Proving the ground-state spin of an octahedral d⁶ complex as the hopping varies

The cluster has seven orbitals and 10 electrons, with model parameters in eV:
- ion A: orbitals xz, yz, xy, z² and x²−y² at ε = −26.2, with z² and x²−y² raised by 1.5; U = 6, J = 0.8
- ligand L: orbitals z² and x²−y² at ε = 0; no interaction
Each atom has Σ εᵢnᵢ + U Σ nᵢ↑nᵢ↓, plus Kanamori's (U − 5J/2)nᵢnⱼ − 2J Sᵢ·Sⱼ + J(c†ᵢ↑c†ᵢ↓cⱼ↓cⱼ↑ + h.c.) for each pair of its orbitals. The hopping −t Σσ (c†ᵢσ cⱼσ + h.c.) has t = 2.55 for A(z²)–L(z²) and A(x²−y²)–L(x²−y²). Ligand orbitals are named after the d orbitals whose symmetry they share.

Let H(λ) be this Hamiltonian with every hopping multiplied by λ. E(S) is the finite model's lowest energy with 10 electrons and total spin S. Which spin is lowest at each point of 0.2 ≤ λ ≤ 0.8?

Lower bounds are rounded down, intervals where the spin is proved are rounded inwards, and those that contain a crossing outwards. Percentages come from the printed intervals.

Values on a grid prove nothing in between, but each E is a minimum of functions linear in λ, and so is concave. It therefore lies above the chord through any two lower bounds, between their points, and below the straight line ⟨H(λ)⟩ of any one trial state, whose slope is that state's hopping energy per unit λ. The lower bounds below come from verified Cholesky factorizations (the numbers of multiplets are 196 for S = 0 and 35 for S = 2; 0.2 s in all), and the lines from the lowest state at each point, rounded upwards.

λ | E(0) ≥ | line above E(0) | E(2) ≥ | line above E(2) | other spins ≥
0.2 | −93.2902 | −91.9979 − 6.4612λ | −94.7972 | −94.4221 − 1.875λ | −93.9442
0.543 | −95.7708 | −91.5297 − 7.8103λ | −95.7700 | −93.8592 − 3.5187λ | −95.5074
0.55 | −95.8256 | −91.5198 − 7.8284λ | −95.7947 | −93.8487 − 3.5379λ | −95.5459
0.8 | −97.8524 | −91.1718 − 8.3506λ | −96.7485 | −93.515 − 4.0417λ | −97.0117

The lines above E(0) from λ = 0.55 and 0.8 meet at λ ≈ 0.66641, at a height of −96.7367. The nearest rival chord, under E(2), is at −96.2388 there and clears both ends too, so S = 0 on that whole interval. Between λ = 0.8 and 0.55, the chord under E(2) minus the line −91.1718 − 8.3506λ above E(0) goes from 1.10378 to −0.03007, which gives S = 0 from 0.8 down to 0.557. The points were chosen one at a time, each near the middle of a long stretch that was still open. Using every interval's chords and the lines from its two ends, they decide this much:

point added | proved | share of the range left open
0.2 and 0.8 | S = 2 on (0.2, 0.49); S = 0 on (0.584, 0.8) | 16%
0.55 | S = 2 on (0.2, 0.5416); S = 0 on (0.5439, 0.8) | 0.38%
0.543 | S = 2 on (0.2, 0.54274); S = 0 on (0.54287, 0.8) | 0.022%

The quintet and the singlet cross somewhere in 0.54274 ≤ λ ≤ 0.54287. At λ = 0.543 their lines' slopes are −3.5187 and −7.8103, so raising λ favours the singlet.